Rabi model: lowest level of a sector

A doublet (σz = ±1, σ₊ = σ₋† = |↑⟩⟨↓|) couples to an untruncated oscillator a. In units of a's quantum,
H = a†a + 0.25σz + 0.2(a + a†)(σ₊ + σ₋).
Enclose the lowest energy E among the states that H connects to |0,↓⟩ (no quanta).

Bounds are rounded outwards (lower ones down, upper ones up). Gaps, misses and percentage errors come from the printed numbers.

aσ₊ annihilates |0,↓⟩, and a†σ₊ and a†σ₋ alternately generate |0,↓⟩, |1,↑⟩, |2,↓⟩, |3,↑⟩, |4,↓⟩, …. In this chain d(n) = ⟨n|H|n⟩ and β(n) = ⟨n−1|H|n⟩², counting sites from 0.
|2j,↓⟩: d(2j) = 2j − 0.25, β(2j) = 0.04(2j).
|2j+1,↑⟩: d(2j+1) = (2j+1) + 0.25 = 2j + 1.25, β(2j+1) = 0.04(2j+1).
Thus d = −0.25, 1.25, 1.75, 3.25, 3.75, 5.25, 5.75, 7.25, … and β = 0, 0.04, 0.08, 0.12, 0.16, 0.2, 0.24, 0.28, ….

For any weight q > 0, a link can lower the energy by at most qψ(n)² + (β/q)ψ(n−1)², by a completed square. So H ≥ diag R, with R(n) = d(n) − q(n) − β(n+1)/q(n+1) and q(0) = 0. The weights q(2j) = 2j and q(2j+1) = 2j+1 give
R(2j) = 2j − 0.25 − 2j − 0.04 = −0.29,
R(2j+1) = 2j + 1.25 − (2j+1) − 0.04 = 0.21.
So R = −0.29, 0.21, −0.29, 0.21, −0.29, … and E ≥ R(0) = −0.29.

Now keep sites 0 to 3 exact. For the tail, q(2j) = 0.8(2j) and q(2j+1) = 0.8(2j+1) give
R(2j) = 2j − 0.25 − 0.8(2j) − 0.05 = 0.4j − 0.3,
R(2j+1) = 2j + 1.25 − 0.8(2j+1) − 0.05 = 0.4j + 0.4.
Beyond site 3, R(n) ≥ R(4) = 0.5 ≥ x = −0.2771, so there the pivots of H − x, eliminated inwards by p(n) = d(n) − x − β(n+1)/p(n+1), are at least q(n). From q(4) = 3.2, rounding down:
p(3): 3.5271 − 0.16/3.2 → 3.4771
p(2): 2.0271 − 0.12/3.4771 → 1.9925
p(1): 1.5271 − 0.08/1.9925 → 1.4869
p(0): 0.0271 − 0.04/1.4869 → 0.0001
All are positive, so E ≥ −0.2771. The state ψ = (50, −7, 1) has Σψ² = 2550 and Σdψ² = −625 + 61.25 + 1.75 = −562, and the links subtract 2(350√0.04 + 7√0.08) ≥ 143.95, so ⟨H⟩ ≤ (−562 − 143.95)/2550 ≤ −0.2768.

The coupling lowers the level by S = d(0) − E ≈ 0.0269. Each row is a separate certificate, whose pivots keep more digits than the worked ones.
last site kept | lower (pivots) | upper (chain cut there) | gap/S | time
1 | −0.27709 | −0.27620 | 0.033 | 3 ms
2 | −0.276910 | −0.276892 | 6.7e-4 | 3 ms
3 | −0.27690430 | −0.27690411 | 7.1e-6 | 3 ms
4 | −0.2769042593 | −0.2769042574 | 7.1e-8 | 3 ms

The bound −0.29 misses by 49% of S, of which 68% is ⟨R⟩ − R(0) and 32% the dropped squares. Uncertified, ⟨a†a⟩ ≈ 0.0185 and ⟨σz⟩ ≈ −0.964.

Second-order perturbation theory about site 0 gives −0.25 − 0.04/1.5 ≈ −0.2766667, which is too high by 0.88% of S. Fourth order adds (0.04/1.5²)(0.04/1.5 − 0.08/2) ≈ −0.0002370, and the sum, −0.2769037, is too high by 0.0021% of S. Without the odd links (rotating-wave approximation) the lowest level is the unpaired |0,↓⟩, at −0.25, which is too high by 100% of S.

With the couplings scaled by λ, new round weights, and the miss and S taken from each row's upper bound:
λ | bound from the least R | E | its miss/S
0.25 | −0.252500 | [−0.251668, −0.251667] | 50%
0.5 | −0.26000 | [−0.25669, −0.25668] | 50%
1.5 | −0.3400 | [−0.3113, −0.3112] | 47%
2 | −0.4100 | [−0.3605, −0.3604] | 45%
3 | −0.610 | [−0.510, −0.509] | 39%